# Decoupling the two spins with squares of Cholesky vectors: one C=N bond and one lone pair of the molecule C=CC(=N)O with its O–C3–N–H9 dihedral at 180°

The molecule C₃H₅NO (SMILES C=CC(=N)O, with its heavy atoms numbered from the left), with its O–C3–N–H9 dihedral at 180°. Bond lengths in Å: C3–N 1.27. We keep 6 electrons in 5 localized RHF/6-31G orbitals, and freeze the other 32. Filled in the mean field: 1 = σ(C3–N), 2 = p(O), 3 = π(C3–N). Empty: 4 = π*(C3–N), 5 = σ*(C3–N). The exchange integrals (pq|pq) listed below are rounded up, to keep the repulsion positive.

H = Σ h_pq E_pq + ½ Σ (pq|rs) (E_pq E_rs − δ_qr E_ps), where E_pq = a†_p↑ a_q↑ + a†_p↓ a_q↓. It is defined by these rounded integrals, in millihartree, with h_pq = h_qp and (pq|rs) = (qp|rs) = (rs|pq). Any others are zero.
h11 = −3544, h22 = −2398, h33 = −2558, h44 = −2255, h55 = −2085, h15 = 57, h23 = −73, h24 = −56, h34 = 6
(11|11) = 825, (11|22) = 296, (11|33) = 564, (11|44) = 544, (11|55) = 736, (22|22) = 730, (22|33) = 269, (22|44) = 342, (22|55) = 306, (33|33) = 510, (33|44) = 482, (33|55) = 542, (44|44) = 521, (44|55) = 548, (55|55) = 713
(12|12) = 2, (13|13) = 67, (14|14) = 26, (15|15) = 166, (23|23) = 8, (24|24) = 43, (25|25) = 3, (34|34) = 141, (35|35) = 29, (45|45) = 42
(11|15) = −40, (11|23) = −1, (11|24) = 53, (11|34) = −26, (22|15) = 37, (22|23) = 2, (22|24) = −110, (22|34) = 55, (33|15) = −48, (33|23) = −8, (33|24) = 47, (33|34) = −58, (44|15) = 14, (44|23) = 8, (44|24) = 39, (44|34) = 18, (55|15) = −34, (55|24) = 52, (55|34) = −22
(12|14) = 5, (12|35) = 5, (12|45) = 1, (13|14) = 1, (13|25) = 9, (13|35) = −6, (13|45) = 47, (14|25) = 2, (14|35) = 26, (14|45) = 8, (15|23) = 23, (15|24) = −3, (15|34) = 117, (23|24) = 4, (23|34) = 29, (24|34) = −4, (25|45) = 7, (35|45) = 1

Proved bounds are rounded outwards, and the gaps between them come from the printed numbers. Means, estimates and other approximate numbers below are rounded one at a time, so a list of them can miss its exact total in the last digit, and one that shows as zero may just be small. The bounds and gains that are used to compare choices come from unrounded coefficients, so a proof with rounded ones can differ from them. Choices that are combined are tuned again together, so their gains do not simply add.

The aim is to bound the lowest energy E of 6 electrons from below. Every level has a state with three electrons of each spin. One spin then has 10 states, against 100 for both together. So the plan is to pay for the repulsion between opposite spins with squares, and to solve what is left for each spin exactly.

## A trial state

H is small enough to diagonalize numerically, so we use the ground state and its energy to choose a short trial state, allowing up to seven configurations and 26 determinants in all. For an upper bound, mix these configurations, where |22↑↓0⟩ means a†_1↑ a†_1↓ a†_2↑ a†_2↓ a†_3↑ a†_4↓ acting on the vacuum, and so on:
φ1 = |22200⟩
φ2 = |22020⟩
φ3 = |↑2↑↓↓⟩ − 2|↑2↓↑↓⟩ + |↑2↓↓↑⟩ + |↓2↑↑↓⟩ − 2|↓2↑↓↑⟩ + |↓2↓↑↑⟩
φ4 = |02202⟩
φ5 = |20220⟩
φ6 = |22↑↓0⟩ − |22↓↑0⟩
φ7 = |02022⟩
The determinant |22200⟩ has the energy −2·3544 − 2·2398 − 2·2558 + 825 + 730 + 510 + 4·296 + 4·564 + 4·269 − 2·2 − 2·67 − 2·8 = −10573. By the Slater–Condon rules, the lower triangle of ⟨φi|H + 10573|φj⟩ is
φ1: 0
φ2: 141, 841
φ3: 702, 420, 24048
φ4: 166, 0, 420, 2832
φ5: 43, 8, 0, 0, 1607
φ6: 2, 154, 378, 0, −8, 1056
φ7: 0, 166, 702, 141, 0, 0, 3669
Take ψ = 200 φ1 − 31 φ2 − 5 φ3 − 11 φ4 − 5 φ5 + 5 φ6 + 3 φ7. Then ⟨ψ|H + 10573|ψ⟩ = −2061733 and ⟨ψ|ψ⟩ = 41466, so E ≤ −10573 − 2061733/41466 ≤ −10622.7.

## The repulsion between the spins

For one spin, let δn1 be the occupation of orbital 1 less its value in φ1, let T12 = a†_1 a_2 + a†_2 a_1, and so on, and let X_pq be δn_p for p = q and T_pq for p < q. Then
H = −4323 + H↑ + H↓ + C, with C = Σ (pq|rs) X_pq↑ X_rs↓.
Here H↑ has all the terms that act only on up electrons, along with the mean field of the down electrons in φ1, and likewise H↓. Eliminate δn5, since the δn add up to zero, and factorize C by Cholesky's method, each time taking the largest remaining diagonal element among the T that excite φ1. Stop when that element is 2 millihartree or less. With the vectors rounded, and their weights lowered to keep the rest positive,
C = 164 L1↑ L1↓ + 60 L2↑ L2↓ + 42 L3↑ L3↓ + 28 L4↑ L4↓ + 3 L5↑ L5↓ + C′
L1 = T15 − 0.04 δn1 + 0.43 δn2 − 0.08 δn3 + 0.29 δn4 + 0.14 T23 − 0.02 T24 + 0.7 T34
L2 = T34 + 0.01 δn1 + 0.46 δn2 − 0.44 δn3 + 0.11 δn4 + 0.04 T15 + 0.21 T23 − 0.03 T24
L3 = T24 + 0.02 δn1 − 3.73 δn2 − 0.14 δn3 − 0.28 δn4 + 0.01 T15 + 0.11 T23
L4 = T35 + 0.17 T12 − 0.21 T13 + 0.9 T14 + 0.03 T45
L5 = T14 + 0.22 T12 + 1.9 T13 + 0.6 T25 + 0.24 T35 + 2.18 T45
Exact elimination shows that the matrix of C′ is positive too, so C′ is a sum of more such terms.

## The plain squares

The square (L↑ + L↓)² shows that L↑ L↓ ≥ −½ L↑² − ½ L↓². Using this for every term cancels the repulsion within each spin too, and leaves each spin the one-electron operator
F = −3329 − 717 δn1 − 201 δn2 − 249.5 δn3 + 94.5 δn4 + 606.5 δn5 − 9 T15 − 82 T23 − 61 T24 − 35 T34
Its lowest eigenvalue, rounded down and checked in exact arithmetic, gives Onsager's bound, E ≥ −4323 − 2·3342.2 = −11007.4, which is about 384.7 below the upper bound. In φ1, each T_ia from a filled to an empty orbital has ⟨T_ia²⟩ = 1, so these squares have the mean Σ (ia|ia) = 26 + 166 + 43 + 3 + 141 + 29 = 408.

## Squares that nearly vanish

Let A be the anti-Hermitian partner of L, with a†_i a_a − a†_a a_i in place of each such T_ia, and no other terms. Then L + A annihilates φ1. For any w > 0 and any y,
w |L↑ + y A↑ + L↓/4w|² = ½ L↑ L↓ + w |L↑ + y A↑|² + L↓²/16w,
where |B|² = B†B, and the same square with the spins exchanged pays for the other half. The plain square has w = ¼ and y = 0. With y near 1, a larger w lowers φ1 less, but lowers the state that L excites more. Suppose that L has the weight K, and that the state excited by its first T lies Δ above φ1 in F. If nothing else mattered, the best values would be w = √(Δ² + K²)/4K and y = Δ/√(Δ² + K²), and would raise the bound by K + Δ − √(Δ² + K²).

That estimate takes each vector alone, and ignores all other states and terms. The last column is what each really adds to those above it, with every w and y tuned (computed, not proved).

| vector | K | Δ | estimated w | estimated gain | computed gain |
| --- | --- | --- | --- | --- | --- |
| L1 | 164 | 1323.5 | 2.0 | 153.9 | 189.8 |
| L2 | 60 | 344 | 1.5 | 54.8 | 20.5 |
| L3 | 42 | 295.5 | 1.8 | 39.0 | 61.9 |
| L4 | 28 | 856 | 7.6 | 27.5 | 46.0 |
| L5 | 3 | 811.5 | 67.6 | 3.0 | 2.0 |

Treat L1, L2, L3, L4 and L5, and keep the plain squares for the rest. Each spin is then left with the matrix F − Σ K (w |L + y A|² + L²/16w − ½ L²). Rounding can spoil the best w and y, so for a proof we tune them three times, with different safety margins, and keep the best rounded set.
Tuning gives (w, y) = (0.54, 0.87) for L1, (w, y) = (0.38, 0.8) for L2, (w, y) = (0.38, 1.05) for L3, (w, y) = (2.5, 1.07) for L4 and (w, y) = (0.37, 0.93) for L5. With one spin's occupations written in a row, the lowest diagonal elements of its matrix are then about
11100: −3179, 11010: −3106, 10110: −3038, 01110: −2748, 11001: −2739, 10101: −2496, 10011: −2722, 01011: −2612
Its lowest eigenvector has a weight of about 0.97 on the mean field, and its lowest eigenvalue is at least −3182.2. So E ≥ −4323 − 2·3182.2 = −10687.4.

The lower bound is at most 64.7 below the upper bound. Evaluating each nonnegative part in ψ shows where that slack lies.

| part | slack |
| --- | --- |
| the squares for L1 | 17.1 |
| the squares for L2 | 8.6 |
| the squares for L3 | 12.2 |
| the squares for L4 | 1.2 |
| the squares for L5 | 1.5 |
| the plain squares for the rest of C | 9.2 |
| each spin's matrix, above its lowest eigenvalue | 14.7 |
| rounding of the total and of the rows above | 0.2 |

We also tried measuring each X in the squares from a new centre, found by a numerical search. A proof with the new centres raises the bound by only about 6.0, so keep the simpler one.

## Result

So −10687.4 ≤ E ≤ −10622.7 is proved for this Hamiltonian. The window is 64.7 millihartree wide, against the 49.7 by which the upper bound lies below the mean-field determinant. Diagonalizing in floating point gives E ≈ −10624.4, which isn't part of the proof.

# The same method for one C=N bond and one lone pair of the molecule C=CC(=N)O with its O–C3–N–H9 dihedral at 130°

The molecule C₃H₅NO (SMILES C=CC(=N)O, with its heavy atoms numbered from the left), turned about its C3–N bond so that the dihedral O–C3–N–H9 is 130° (from 180°). Bond lengths in Å: C3–N 1.27. We keep 6 electrons in 5 localized RHF/6-31G orbitals, and freeze the other 32. Filled in the mean field: 1 = σ(C3–N), 2 = p(O), 3 = π(C3–N). Empty: 4 = π*(C3–N), 5 = σ*(C3–N). The exchange integrals (pq|pq) listed below are rounded up, to keep the repulsion positive.

H = Σ h_pq E_pq + ½ Σ (pq|rs) (E_pq E_rs − δ_qr E_ps), where E_pq = a†_p↑ a_q↑ + a†_p↓ a_q↓. It is defined by these rounded integrals, in millihartree, with h_pq = h_qp and (pq|rs) = (qp|rs) = (rs|pq). Any others are zero.
h11 = −3533, h22 = −2374, h33 = −2548, h44 = −2239, h55 = −2074, h12 = 8, h13 = −43, h14 = 17, h15 = 91, h23 = −64, h24 = −62, h25 = 6, h34 = 26, h35 = −62, h45 = 30
(11|11) = 820, (11|22) = 294, (11|33) = 559, (11|44) = 535, (11|55) = 734, (22|22) = 721, (22|33) = 260, (22|44) = 352, (22|55) = 307, (33|33) = 533, (33|44) = 464, (33|55) = 538, (44|44) = 520, (44|55) = 541, (55|55) = 714
(12|12) = 2, (13|13) = 66, (14|14) = 27, (15|15) = 163, (23|23) = 8, (24|24) = 48, (25|25) = 3, (34|34) = 124, (35|35) = 31, (45|45) = 42
(11|12) = −5, (11|13) = 17, (11|14) = −9, (11|15) = −45, (11|23) = 2, (11|24) = 56, (11|25) = −5, (11|34) = −25, (11|35) = 24, (11|45) = 8, (22|12) = 1, (22|13) = 17, (22|14) = −1, (22|15) = 37, (22|23) = −4, (22|24) = −113, (22|25) = 6, (22|34) = 55, (22|35) = 8, (22|45) = −6, (33|12) = 2, (33|13) = −9, (33|14) = 11, (33|15) = −65, (33|23) = −10, (33|24) = 47, (33|25) = −1, (33|34) = −78, (33|35) = 15, (33|45) = 11, (44|12) = −1, (44|13) = 16, (44|14) = 2, (44|15) = 23, (44|23) = 11, (44|24) = 39, (44|25) = −2, (44|34) = 28, (44|35) = 14, (44|45) = 4, (55|12) = −4, (55|13) = 15, (55|14) = −10, (55|15) = −36, (55|23) = 3, (55|24) = 54, (55|25) = −5, (55|34) = −21, (55|35) = 15, (55|45) = 6
(12|14) = 5, (12|15) = −2, (12|25) = 1, (12|34) = −1, (12|35) = 4, (12|45) = 3, (13|14) = −1, (13|15) = 18, (13|23) = 7, (13|25) = 8, (13|34) = 28, (13|35) = −9, (13|45) = 40, (14|24) = 1, (14|25) = 3, (14|35) = 23, (14|45) = 10, (15|23) = 21, (15|24) = 1, (15|25) = −3, (15|34) = 104, (15|35) = 8, (15|45) = −13, (23|24) = 7, (23|34) = 26, (23|35) = 2, (24|25) = −3, (24|34) = −1, (24|35) = 2, (24|45) = 2, (25|45) = 8, (34|35) = 10, (34|45) = −2, (35|45) = −1

The aim is to bound the lowest energy E of 6 electrons from below. Every level has a state with three electrons of each spin. One spin then has 10 states, against 100 for both together.

## A trial state

H is small enough to diagonalize numerically, so we use the ground state and its energy to choose a short trial state, allowing up to seven configurations and 26 determinants in all. For an upper bound, mix these configurations, where |22↑↓0⟩ means a†_1↑ a†_1↓ a†_2↑ a†_2↓ a†_3↑ a†_4↓ acting on the vacuum, and so on:
φ1 = |22200⟩
φ2 = |22020⟩
φ3 = |↑2↑↓↓⟩ − 2|↑2↓↑↓⟩ + |↑2↓↓↑⟩ + |↓2↑↑↓⟩ − 2|↓2↑↓↑⟩ + |↓2↓↑↑⟩
φ4 = |02202⟩
φ5 = |20220⟩
φ6 = |22↑↓0⟩ − |22↓↑0⟩
φ7 = |02022⟩
The determinant |22200⟩ has the energy −2·3533 − 2·2374 − 2·2548 + 820 + 721 + 533 + 4·294 + 4·559 + 4·260 − 2·2 − 2·66 − 2·8 = −10536. By the Slater–Condon rules, the lower triangle of ⟨φi|H + 10536|φj⟩ is
φ1: 0
φ2: 124, 875
φ3: 624, 384, 23886
φ4: 163, 0, 384, 2848
φ5: 48, 8, 0, 0, 1567
φ6: 4, 216, 516, 0, −14, 998
φ7: 0, 163, 624, 124, 0, 0, 3731
Take ψ = 200 φ1 − 27 φ2 − 5 φ3 − 11 φ4 − 6 φ5 + 7 φ6 + 2 φ7. Then ⟨ψ|H + 10536|ψ⟩ = −1712149 and ⟨ψ|ψ⟩ = 41288, so E ≤ −10536 − 1712149/41288 ≤ −10577.4.

## The repulsion between the spins

For one spin, let δn1 be the occupation of orbital 1 less its value in φ1, let T12 = a†_1 a_2 + a†_2 a_1, and so on, and let X_pq be δn_p for p = q and T_pq for p < q. Then
H = −4300 + H↑ + H↓ + C, with C = Σ (pq|rs) X_pq↑ X_rs↓.
Eliminate δn5, since the δn add up to zero, and factorize C by Cholesky's method, each time taking the largest remaining diagonal element among the T that excite φ1. Stop when that element is 2 millihartree or less. With the vectors rounded, and their weights lowered to keep the rest positive,
C = 161 L1↑ L1↓ + 57 L2↑ L2↓ + 47 L3↑ L3↓ + 29 L4↑ L4↓ + 10 L5↑ L5↓ + C′
L1 = T15 − 0.06 δn1 + 0.45 δn2 − 0.18 δn3 + 0.36 δn4 − 0.01 T12 + 0.11 T13 + 0.13 T23 + 0.01 T24 − 0.02 T25 + 0.64 T34 + 0.05 T35 − 0.08 T45
L2 = T34 + 0.04 δn1 + 0.51 δn2 − 0.66 δn3 + 0.21 δn4 + 0.29 T13 + 0.02 T15 + 0.22 T23 − 0.03 T24 + 0.04 T25 + 0.08 T35 + 0.11 T45
L3 = T24 + 0.05 δn1 − 3.48 δn2 − 0.16 δn3 − 0.32 δn4 + 0.01 T13 + 0.02 T14 − 0.01 T15 + 0.15 T23 − 0.06 T25 − 0.01 T34 + 0.04 T35 + 0.05 T45
L4 = T35 + 0.31 δn1 − 0.21 δn2 + 0.16 δn3 − 0.14 δn4 + 0.14 T12 − 0.37 T13 + 0.76 T14 − 0.01 T23 + 0.01 T24 + 0.01 T34 − 0.03 T45
L5 = T14 − 0.57 δn1 + 1.65 δn2 + 1.72 δn3 + 1.5 δn4 + 0.19 T12 + 0.7 T13 + 0.01 T23 − 0.02 T24 + 0.3 T25 − 0.02 T34 + 0.09 T35 + 1.04 T45
Exact elimination shows that the matrix of C′ is positive too, so C′ is a sum of more such terms.

## The plain squares

The square (L↑ + L↓)² shows that L↑ L↓ ≥ −½ L↑² − ½ L↓². Using this for every term cancels the repulsion within each spin too, and leaves each spin the one-electron operator
F = −3316 − 726 δn1 − 215 δn2 − 225 δn3 + 82.5 δn4 + 607.5 δn5 + 3.5 T12 − T13 + 15 T14 − 15.5 T15 − 80.5 T23 − 64.5 T24 + 4.5 T25 − 47.5 T34 + 9 T35 + 47.5 T45
Its lowest eigenvalue, rounded down and checked in exact arithmetic, gives Onsager's bound, E ≥ −4300 − 2·3333.3 = −10966.6, which is about 389.2 below the upper bound. In φ1, each T_ia from a filled to an empty orbital has ⟨T_ia²⟩ = 1, so these squares have the mean Σ (ia|ia) = 27 + 163 + 48 + 3 + 124 + 31 = 396.

## Squares that nearly vanish

The last column is what each really adds to those above it, with every w and y tuned (computed, not proved).

| vector | K | Δ | estimated w | estimated gain | computed gain |
| --- | --- | --- | --- | --- | --- |
| L1 | 161 | 1333.5 | 2.1 | 151.3 | 179.1 |
| L2 | 57 | 307.5 | 1.4 | 51.8 | 28.7 |
| L3 | 47 | 297.5 | 1.6 | 43.3 | 57.4 |
| L4 | 29 | 832.5 | 7.2 | 28.5 | 39.5 |
| L5 | 10 | 808.5 | 20.2 | 9.9 | 4.5 |

Treat L1, L2, L3, L4 and L5, and keep the plain squares for the rest.
Tuning gives (w, y) = (0.51, 0.9) for L1, (w, y) = (0.35, 0.88) for L2, (w, y) = (0.4, 0.93) for L3, (w, y) = (1.36, 1.11) for L4 and (w, y) = (0.44, 0.85) for L5. With one spin's occupations written in a row, the lowest diagonal elements of its matrix are then about
11100: −3173, 11010: −3113, 10110: −3028, 01110: −2618, 11001: −2631, 10101: −2484, 10011: −2591, 01011: −2348
Its lowest eigenvector has a weight of about 0.67 on the mean field, and its lowest eigenvalue is at least −3178.8. So E ≥ −4300 − 2·3178.8 = −10657.6.

The lower bound is at most 80.2 below the upper bound.

| part | slack |
| --- | --- |
| the squares for L1 | 20.1 |
| the squares for L2 | 11.8 |
| the squares for L3 | 12.8 |
| the squares for L4 | 3.4 |
| the squares for L5 | 3.3 |
| the plain squares for the rest of C | 9.4 |
| each spin's matrix, above its lowest eigenvalue | 19.3 |
| rounding of the total and of the rows above | 0.1 |

## Recentring

Each spin can now move away from the mean field without paying for the repulsion between the two spins' displacements. To make it pay, measure each X from a new centre x. Then
C = Σ (pq|rs) [(X↑ − x)_pq (X↓ − x)_rs + x_pq (X↑ + X↓ − x)_rs].
Treat the first term as before, with the same A, and give each spin its own linear term and half of the constant. The best centres are the means of the X in the lowest state, or mixture of states, that results.

In the present eigenvector, the largest means are about 0.33 for T23, 0.64 for T24 and −0.68 for T34. A numerical search leads to the centres −0.03 for δn2, −0.1 for δn3, 0.13 for δn4, −0.01 for T12, 0.01 for T13, −0.01 for T14, −0.02 for T15, 0.11 for T23, 0.05 for T24, −0.03 for T34, 0.01 for T35 and −0.02 for T45.
Tuning gives (w, y) = (0.58, 0.87) for L1, (w, y) = (0.38, 0.77) for L2, (w, y) = (0.45, 1.02) for L3, (w, y) = (1.55, 1.05) for L4 and (w, y) = (0.59, 1) for L5. With one spin's occupations written in a row, the lowest diagonal elements of its matrix are then about
11100: −3171, 11010: −3108, 10110: −3012, 01110: −2640, 11001: −2634, 10101: −2464, 10011: −2587, 01011: −2397
Its lowest eigenvector has a weight of about 0.85 on the mean field, and its lowest eigenvalue is at least −3171.8. So E ≥ −4300 − 2·3171.8 = −10643.6.

The lower bound is at most 66.2 below the upper bound.

| part | slack |
| --- | --- |
| the squares for L1 | 15.9 |
| the squares for L2 | 11.2 |
| the squares for L3 | 13.4 |
| the squares for L4 | 2.7 |
| the squares for L5 | 2.5 |
| the plain squares for the rest of C | 9.9 |
| each spin's matrix, above its lowest eigenvalue | 10.5 |
| rounding of the total and of the rows above | 0.1 |

## Result

So −10643.6 ≤ E ≤ −10577.4 is proved for this Hamiltonian. The window is 66.2 millihartree wide, against the 41.4 by which the upper bound lies below the mean-field determinant. Diagonalizing in floating point gives E ≈ −10579.3, which isn't part of the proof.